Two bosons and an impurity in a one-dimensional trap

Two identical bosons A of mass 1 and an atom B of mass 6 move on a continuous line, each in a harmonic trap with ħ = ω = 1. Pairs repel by gδ(x − x′), with g(AA) = 3 and g(AB) = 1. E is the third level of even parity of the internal motion, without the centre of mass's ½.

Bounds are rounded outwards (lower ones down, upper ones up). Gaps come from the printed numbers.

In mass-scaled coordinates this is a plane oscillator, where a pair of reduced mass μ makes a δ line of strength γ = g√μ: 3√(1/2) = 2.1213 for AA and 1√(6/7) = 0.92582 for AB. Each ordering fills a wedge of angle φ, with cos²φ = (1/2) × (6/7)/1² = 3/7 (49.107°) for AAB and cos²φ = (6/7) × (6/7)/6² = 1/49 (81.787°) for ABA. Free levels are 1, 3, 3, 5, 5, 5, 7, 7, …, and hard cores on all three pairs give 3 + 180°/81.787° in ABA, so 3 ≤ E ≤ 5.201.

In the free states with (2, 0) and (0, 2) quanta along and across AA, √π V = 2.1213 × [[1, 0], [0, 1/2]] + 2 × 0.92582 × [[17/49, 18/49], [18/49, 41/98]] ≈ [[2.764, 0.680], [0.680, 1.835]], with eigenvalues 1.476 and 3.123, so first order estimates 3 + 3.123/√π = 4.762.

Weinstein weakens each line by letting it act on only n Hermite modes. With G their free resolvent, each negative eigenvalue of 1/γ + G(ε) is a level lifted above ε. Take ε = 3.74 and the mode exp(−x²/2), which leaves 3.24 for the motion across. On one line G = Γ(−1.37)/2Γ(−0.87) = −0.1690. Between lines √π G = Σⱼ C(2j, j) 4⁻ʲ cos²ʲφ/(2j + 1 − ε):
AA and AB: −1/2.74 − (3/14)/0.74 + (27/392)/1.26 + (135/5488)/3.26 + 0.00922/5.26 + …, so the whole series gives G = −0.3328
AB and the other AB: −1/2.74 − (1/98)/0.74 + (3/19208)/1.26 + 2.66×10⁻⁶/3.26 + 4.74×10⁻⁸/5.26 + …, so G = −0.2136.
On AA and the normalized sum of the AB modes (whose coupling to AA gains √2), 1/γ + G = [[0.4714 − 0.1690, −0.4707], [−0.4707, 1.0801 − 0.1690 − 0.2136]], with eigenvalues −0.011 and 1.01. Of three free levels under 3.74, two can stay, so E ≥ 3.74. At 3.79, [[0.339, −0.449], [−0.449, 0.738]] lifts zero of three, too few.

Rayleigh–Ritz with polynomials in each wedge's polar coordinates gives upper bounds. Gaps are relative to the shift from 3, about 1.08.
n | trial functions | lower | upper | gap | time
1 | hard cores | 3.74 | 5.21 | 136% | 80 ms
2 | 15 | 3.94 | 4.21 | 25% | 90 ms
4 | 45 | 4.066 | 4.078 | 1.1% | 0.11 s
8 | 91 | 4.0747 | 4.0772 | 0.23% | 0.14 s
16 | 191 | 4.07647 | 4.07714 | 0.062% | 0.26 s
32 | 305 | 4.07692 | 4.07714 | 0.020% | 0.64 s
So 4.07692 ≤ E ≤ 4.07714. Eight modes give 3.609 without AA (whose trial ⟨V⟩ is 0.212) and 3.599 without AB (whose trial ⟨V⟩ is 0.404).

The same methods enclose the other low levels of this symmetry.
level | free | bounds (lower at n = 8) | all cores hard
lowest | 1 | [2.19950, 2.20050] | 1 + 180°/81.787° ≈ 3.201 in ABA
second | 3 | [3.56625, 3.56639] | 1 + 180°/49.107° ≈ 4.665 in AAB
fourth | 5 | [5.49730, 5.49761] | 3 + 180°/49.107° ≈ 6.665 in AAB
fifth | 5 | [5.94614, 5.94628] | 5 + 180°/81.787° ≈ 7.201 in ABA
sixth | 5 | [5.9874, 5.9914] | 1 + 540°/81.787° ≈ 7.603 in ABA

Scaling all couplings:
g(AA), g(AB) | lower at n = 16 | upper
0.3, 0.1 | 3.1667769 | 3.1667807
1.5, 0.5 | 3.67761 | 3.67784
6, 2 | 4.4881 | 4.4892
30, 10 | 5.03344 | 5.03395